Two electrons in an elliptic quantum dot in a magnetic field

Two electrons in a trap with frequencies 1 and 1.8, and a magnetic field of cyclotron frequency 1, have the relative Hamiltonian H = p² + ¼[1.25x² + 3.49y²] − 0.5L + λ/r on ℝ², in oscillator units, with λ = 4 and L the angular momentum. E₁ ≤ E₂ ≤ … are its singlet levels that are even under inversion.

Bounds, including ρ, are rounded outwards (lower ones down, upper ones up), and the starting bound on E₈ is lowered by a further 0.001. Gaps come from the printed numbers.

At λ = 0 the modes have frequencies ½[√(2.8² + 1²) ∓ √(0.8² + 1²)], so the levels 0.8463(i + ½) + 2.1269(j + ½), with i + j even, begin with 1.4866 at (0, 0), 3.1792 at (2, 0), 4.4598 at (1, 1), 4.8718 at (4, 0), 5.7404 at (0, 2), 6.1524 at (3, 1), 6.5644 at (6, 0) and 7.4330 at (2, 2). The tangent 4/r ≥ 6/2.04 − 2r²/2.04³ takes 0.94232 off each squared trap frequency, leaving modes 0.1999 and 1.8208. So E₁ ≥ 3.951 from 2.9412 + 0.5 × 0.1999 + 0.5 × 1.8208 and E₂ ≥ 4.351 from 2.9412 + 2.5 × 0.1999 + 0.5 × 1.8208.

Trial functions are rᵏ exp(ilθ) exp(−0.35r²), with θ the angle from the x axis and |l| ≤ k ≤ D, where the two lowest powers of l = 0 enter only as 1 + λr to keep ⟨H²⟩ finite. H sends rᵏ to (l² − k²)rᵏ⁻² + λrᵏ⁻¹ + (1.4k + 1.4 − 0.5l)rᵏ + (0.3825 − 0.56 cos²θ)rᵏ⁺², and between l = −2, 0 and 2, cos²θ has diagonal 1/2, 1/2, 1/2 and couplings 1/4 and 1/4.

Levels rise with λ, and if Eₙ₊₁ ≥ ρ, a state with mean η < ρ and variance σ² proves Eₙ ≥ η − σ²/(ρ − η). So start from E₈ ≥ 7.432, and raise λ while the Ritz value of E₇ (D = 28) stays under that.
λ | Ritz values just below η | η − σ²/(ρ − η) | from here on
1.7 | 5.57, 5.78, 6.77, 7.14 | 7.3451 − (2.1×10⁻¹⁰)/(7.432 − 7.3451) | E₇ ≥ 7.345
2.1 | 4.52, 5.76, 6.02, 6.97 | 7.2963 − (4.2×10⁻¹⁰)/(7.345 − 7.2963) | E₆ ≥ 7.296
2.7 | 3.96, 4.89, 6.02, 6.36 | 7.2660 − (6.1×10⁻¹³)/(7.296 − 7.2660) | E₅ ≥ 7.265
4 | 4.68, 5.64, 6.58 | 7.0509 − (5.1×10⁻¹²)/(7.265 − 7.0509) | E₄ ≥ 7.05

At λ = 4, take ρ = 7.05. On the lowest three Ritz vectors, each negative eigenvalue μ of H − ρ against (H − ρ)² gives one of Lehmann's lower bounds ρ + 1/μ, from E₃ down. E₁'s gap is relative to its Coulomb shift 3.20.
D | functions | E₃ | E₂ | E₁ | σ² for E₁ | gap | time
4 | 12 | [5.66, 7.03] | [4.70, 5.76] | [−16.10, 4.72] | 0.088 | 651% | 9 ms
6 | 24 | [5.89, 6.73] | [5.44, 5.67] | [4.674, 4.688] | 0.014 | 0.44% | 20 ms
8 | 40 | [6.35, 6.62] | [5.632, 5.648] | [4.68377, 4.68461] | 0.0017 | 0.026% | 20 ms
12 | 84 | [6.5757, 6.5841] | [5.64399, 5.64417] | [4.6843381, 4.6843442] | 1.4×10⁻⁵ | 0.00019% | 50 ms
16 | 144 | [6.58341, 6.58353] | [5.6441356, 5.6441370] | [4.684342768, 4.684342801] | 7.5×10⁻⁸ | 1.0×10⁻⁶% | 90 ms
Neither 3.1792 nor 4.351 could have served as Temple's ρ for E₁. E₁'s trial state has weights 0.0007, 0.0280, 0.5276, 0.3755, 0.0615, 0.0062, 0.0005 in l = −4, −2, 0, 2, 4, 6, 8, and under 0.0001 in each other l.